An electron and a repulsive charge in a disc with a harmonic potential: hypervirial bounds

In effective atomic units, H = −½∇² + 1/r + 0.125r² acts in the 2D continuum region r < 1.5, with ψ = 0 at r = 1.5. States go as e^(imφ). Use moments of the density to locate E, the lowest level with m = −1, and its force on the wall at r = R = 1.5, meaning −∂E/∂R at fixed potential. Levels are counted within that sector.

Bounds, including intermediate ones, are rounded outwards (lower ones down, upper ones up), and the e at which the search starts is rounded down. Gaps come from the printed numbers.

With r = 1.5x and e = 4.5E, u = √r × (radial function) obeys −u″ + Qu = eu, where Q = (3/4)/x² + 3/x + (81/64)x². Let ∫u² dx = 1 and w = u′(1)². For g(0) = 0, the commutator with g∂ + ∂g gives ⟨Dg⟩ = g(1)w, where Dg = ½g‴ + 2(e − Q)g′ − Q′g. So
  g = x: w = 2e − 3⟨1/x⟩ − (81/16)⟨x²⟩
  g = x²: w = 4e⟨x⟩ − (3/2)⟨1/x⟩ − 9 − (243/32)⟨x³⟩
  g = x³: w = 6e⟨x²⟩ − 15⟨x⟩ − (81/8)⟨x⁴⟩
  g = x⁴: w = 8e⟨x³⟩ + (15/2)⟨x⟩ − 21⟨x²⟩ − (405/32)⟨x⁵⟩
  g = x⁵: w = 10e⟨x⁴⟩ + 24⟨x²⟩ − 27⟨x³⟩ − (243/16)⟨x⁶⟩
  g = x⁶: w = 12e⟨x⁵⟩ + (105/2)⟨x³⟩ − 33⟨x⁴⟩ − (567/32)⟨x⁷⟩
  g = x⁷: w = 14e⟨x⁶⟩ + 96⟨x⁴⟩ − 39⟨x⁵⟩ − (81/4)⟨x⁸⟩
  g = x⁸: w = 16e⟨x⁷⟩ + (315/2)⟨x⁵⟩ − 45⟨x⁶⟩ − (729/32)⟨x⁹⟩
If Dg > 0 inside and g(1) ≤ 0, the two sides have opposite signs, so no level has that e. Dg is linear in e, so checking two energies excludes all between. The windows below are placed knowing the levels, from local-energy bounds.

Since 1/r + 0.125r² ≥ 91/96, and the lowest level without it is at least 3.262, E ≥ 4.209. The search therefore starts at e = 18.

g = 4x − 19x² + 105x³ − 242x⁴ + 221x⁵ − 69x⁶ has g(1) = 0 and
  x·Dg = e(8x − 76x² + 630x³ − 1936x⁴ + 2210x⁵ − 828x⁶) + 33/2 + 171x − 3390x² + (41463/4)x³ − (302247/32)x⁴ + (9711/8)x⁵ + (49005/16)x⁶ − (53703/16)x⁷ + (39123/32)x⁸.
At e = 18 that is 33/2 + 315x − 4758x² + (86823/4)x³ − (1417383/32)x⁴ + (327951/8)x⁵ − (189459/16)x⁶ − (53703/16)x⁷ + (39123/32)x⁸, which stays above 0.32 on 0 < x < 1, coming closest near x = 0.29.
At e = 18.5 that is 33/2 + 319x − 4796x² + (88083/4)x³ − (1448359/32)x⁴ + (336791/8)x⁵ − (196083/16)x⁶ − (53703/16)x⁷ + (39123/32)x⁸, which stays above 0.1 on 0 < x < 1, coming closest near x = 0.63.
This excludes 18 ≤ e ≤ 18.5.

g = 2x − 12x² + 62x³ − 191x⁴ + 278x⁵ − 185x⁶ + 46x⁷ has g(1) = 0 and
  x·Dg = e(4x − 48x² + 372x³ − 1528x⁴ + 2780x⁵ − 2220x⁶ + 644x⁷) + 12 + 108x − (4725/2)x² + (85383/8)x³ − (137019/8)x⁴ + (39573/4)x⁵ + (19947/32)x⁶ − (33777/8)x⁷ + (104895/32)x⁸ − (1863/2)x⁹.
At e = 18.5 that is 12 + 182x − (6501/2)x² + (140439/8)x³ − (363163/8)x⁴ + (245293/4)x⁵ − (1294293/32)x⁶ + (61535/8)x⁷ + (104895/32)x⁸ − (1863/2)x⁹, which stays above 0.74 on 0 < x < 1, coming closest near x = 0.85.
At e = 19.5 that is 12 + 186x − (6597/2)x² + (143415/8)x³ − (375387/8)x⁴ + (256413/4)x⁵ − (1365333/32)x⁶ + (66687/8)x⁷ + (104895/32)x⁸ − (1863/2)x⁹, which stays above 0.046 on 0 < x < 1, coming closest near x = 0.63.
This excludes 18.5 ≤ e ≤ 19.5.

g = x − 4x² − 23x³ + 374x⁵ − 841x⁶ + 691x⁷ − 198x⁸ has g(1) = 0 and
  x·Dg = e(2x − 16x² − 138x³ + 3740x⁵ − 10092x⁶ + 9674x⁷ − 3168x⁸) + 3 + 36x + 345x² + (143535/16)x³ − (433761/8)x⁴ + (754575/8)x⁵ − 58134x⁶ + (25839/8)x⁷ + (476847/32)x⁸ − (55971/4)x⁹ + (72171/16)x¹⁰.
At e = 30 that is 3 + 96x − 135x² + (77295/16)x³ − (433761/8)x⁴ + (1652175/8)x⁵ − 360894x⁶ + (2347599/8)x⁷ − (2564433/32)x⁸ − (55971/4)x⁹ + (72171/16)x¹⁰, which stays above 2.3 on 0 < x < 1, coming closest near x = 0.42.
At e = 37 that is 3 + 110x − 247x² + (61839/16)x³ − (433761/8)x⁴ + (1861615/8)x⁵ − 431538x⁶ + (2889343/8)x⁷ − (3274065/32)x⁸ − (55971/4)x⁹ + (72171/16)x¹⁰, which stays above 0.5 on 0 < x < 1, coming closest near x = 0.34.
This excludes 30 ≤ e ≤ 37.

Local-energy bounds show that the lowest level is the only one between e = 19.5 and 30, with the next Δ ≈ 36.3 higher. For each degree of g, linear programs extend chains of excluded windows inwards from those two values until the steps become small, each aimed part of the way to the known level and checked exactly. On what is left, any g with g(1) = 1 puts w between the extremes of Dg.
degree | new windows | e ≥ | e ≤ | gap/Δ | w ≥ | w ≤ | seconds
4 | 0 | 19 | 30 | 0.30 | 28 | 52 | 0.06
6 | 0 | 19 | 30 | 0.30 | 31 | 52 | 0.08
8 | 10 | 20.79 | 21.52 | 0.020 | 33.9 | 35.4 | 0.3
10 | 16 | 21.104 | 21.135 | 8.5e-4 | 34.538 | 34.614 | 0.5
12 | 11 | 21.1162 | 21.1252 | 2.5e-4 | 34.569 | 34.598 | 0.5
14 | 11 | 21.1191 | 21.1239 | 1.3e-4 | 34.578 | 34.595 | 0.6
16 | 7 | 21.1216 | 21.1238 | 6.1e-5 | 34.5873 | 34.5942 | 0.6
The best of these give 4.69368 ≤ E ≤ 4.69418, and the force w/(2R³) = w/6.75 lies between 5.1240 and 5.1251.

The eigenfunction has e ≈ 21.12, ⟨1/x⟩ ≈ 1.955, ⟨x⟩ ≈ 0.5715 and ⟨x²⟩ ≈ 0.3533 (uncertified), so the first relation reads w ≈ 42.24 − 5.87 − 1.79 ≈ 34.6.